The transverse-field Ising model on a 10-site fragment of the face-centred cubic lattice, at Γ = 1

With Pauli matrices on 10 sites, H = C − Γ Σ Xᵢ and C = Σ J ZᵢZⱼ over 17 bonds:
J = 2 on 1–8, 6–9, 7–8, 9–10
J = 1 on 1–3, 1–7, 2–4, 2–9, 3–4, 3–5, 3–7, 3–8, 4–6, 4–9, 4–10, 5–8, 6–10
Bound the lowest energy E₀.

Bounds are rounded outwards (lower ones down, upper ones up), and the values g(b) are rounded down before they are summed. Errors come from the printed bounds.

C is least, −13, in 2 configurations, such as {1,4,5,7,9} down, which frustrates 1–7, 3–8, 4–9, 6–10. So −13 − 10×1 = −23 ≤ E₀ ≤ −13. Give each site half of its bonds' energy, of size at most ½Σ|J|. Xᵢ anticommutes with that, so E₀ ≥ −2×√(1² + 1²) − 4×√(1² + 2²) − 2×√(1² + 2.5²) − 2×√(1² + 3²) ≥ −23.483. That ignores frustration. Sharing out only 0.35C, and bounding the rest by C's minimum, E₀ ≥ −0.65×13 − 2×√(1² + 0.35²) − 4×√(1² + 0.7²) − 2×√(1² + 0.875²) − 2×√(1² + 1.05²) ≥ −21.010.

No off-diagonal element is positive, so E₀ ≥ min Hψ/ψ over configurations, for any ψ > 0 (Barta). Take ψ = r^(C/2) with r = 0.74. If flipping site i raises C by 2bᵢ, then Hψ/ψ = Σ g(bᵢ) with g(b) = −b/2 − 0.74ᵇ, which is at least −3.165 at b = 6, −2.722 at 5, −2.3 at 4, −1.906 at 3, −1.548 at 2, −1.24 at 1, −1 at 0, −0.852 at −1, −0.827 at −2, −0.968 at −3, −1.335 at −4, −2.007 at −5, −3.09 at −6. The worst configuration at each value of C:
C | configurations | down spins of the worst | Hψ/ψ
−13 | 2 | {1,4,5,7,9} | 2g(4) + 2g(3) + 6g(2) ≥ −17.7
−11 | 2 | {3,4,8,9} | 2g(4) + 6g(2) + 2g(1) ≥ −16.368
−9 | 36 | {3,8,9} | g(6) + g(4) + g(3) + 3g(2) + 3g(0) + g(−1) ≥ −15.867
−7 | 36 | {1,5,7,9} | g(6) + g(4) + 3g(2) + g(1) + 3g(0) + g(−3) ≥ −15.317
−5 | 178 | {1,4,5,7} | g(5) + g(4) + g(3) + 3g(2) + g(0) + 2g(−2) + g(−4) ≥ −15.561
−3 | 178 | {8,9} | 2g(6) + 6g(0) + 2g(−3) ≥ −14.266
−1 | 148 | {2,3,8} | g(4) + g(3) + 4g(2) + g(−1) + 3g(−4) ≥ −15.255
1 | 148 | {1,2,5,7} | g(4) + 4g(2) + g(1) + g(−3) + 3g(−4) ≥ −14.705
3 | 72 | {3,8} | g(4) + g(3) + 3g(2) + g(−2) + g(−3) + 2g(−4) + g(−6) ≥ −16.405
5 | 72 | {1,5,7} | g(4) + 3g(2) + g(1) + g(−2) + 2g(−4) + g(−5) + g(−6) ≥ −16.778
7 | 52 | {1,3,5,7} | g(6) + 3g(0) + g(−1) + g(−2) + g(−3) + 2g(−4) + g(−6) ≥ −14.572
9 | 52 | {8} | g(6) + 3g(0) + g(−2) + g(−3) + 2g(−4) + g(−5) + g(−6) ≥ −15.727
11 | 18 | {3} | g(5) + g(0) + 3g(−2) + g(−3) + 3g(−4) + g(−6) ≥ −14.266
13 | 18 | {1,5,7,8} | g(3) + g(0) + 3g(−2) + 3g(−4) + g(−5) + g(−6) ≥ −14.489
15 | 4 | {1,3,7,8} | g(2) + g(−1) + g(−2) + g(−3) + 5g(−4) + g(−6) ≥ −13.96
17 | 4 | {2} | g(2) + g(−2) + g(−3) + 5g(−4) + g(−5) + g(−6) ≥ −15.115
19 | 2 | {1,3,5,7,8} | 2g(−2) + 2g(−3) + 4g(−4) + 2g(−6) ≥ −15.11
21 | 2 | {} | 2g(−2) + 4g(−4) + 2g(−5) + 2g(−6) ≥ −17.188
So Barta's bound is E₀ ≥ −17.7.

The eigenvector certifies −15.18719 ≤ E₀ ≤ −15.18718. It has mean X ≈ 0.48, and weight ≈ 0.54 on the 2 minima of C. Optimized Barta and Rayleigh bounds, with sizes counted after symmetry, and errors from that upper end relative to the 2.18718 that it gains below −13:
  log ψ ∝ C (1 parameter): −17.666 (113%) and −14.513 (31%)
  a weight per bond (7 parameters): −15.800 (28%) and −14.910 (13%)
  + ZᵢZⱼ at distance 2 (11 parameters): −15.433 (11%) and −15.097 (4.1%)
  + all ZᵢZⱼ (17 parameters): −15.395 (9.5%) and −15.149 (1.7%)
  + any function of each bᵢ (24 parameters, 0.1 s): −15.289 (4.7%) and −15.166 (0.97%)
Minimizing ⟨H⟩ subject only to ⟨O†O⟩ ≥ 0 needs no enumeration. It gives −15.631 (20%; 55 moments) with O spanned by 1 and single Paulis, −15.631 (20%; 125 moments) with bond ZZ too and −15.220 (1.5%; 750 moments, 0.4 s) with all bond strings.

The two simple lower bounds at other fields, each retuned, with wC shared out among the sites and the rest bounded by C's minimum:
Γ | w | anticommutation ≥ | r | Barta ≥ | E₀ ≤
0.25 | 0.1 | −15.01 | 0.57 | −13.64 | −13.13
3 | 1 | −37.05 | 0.8693 | −33.98 | −31.87
10 | 1 | −102.39 | 0.9535 | −101.42 | −100.65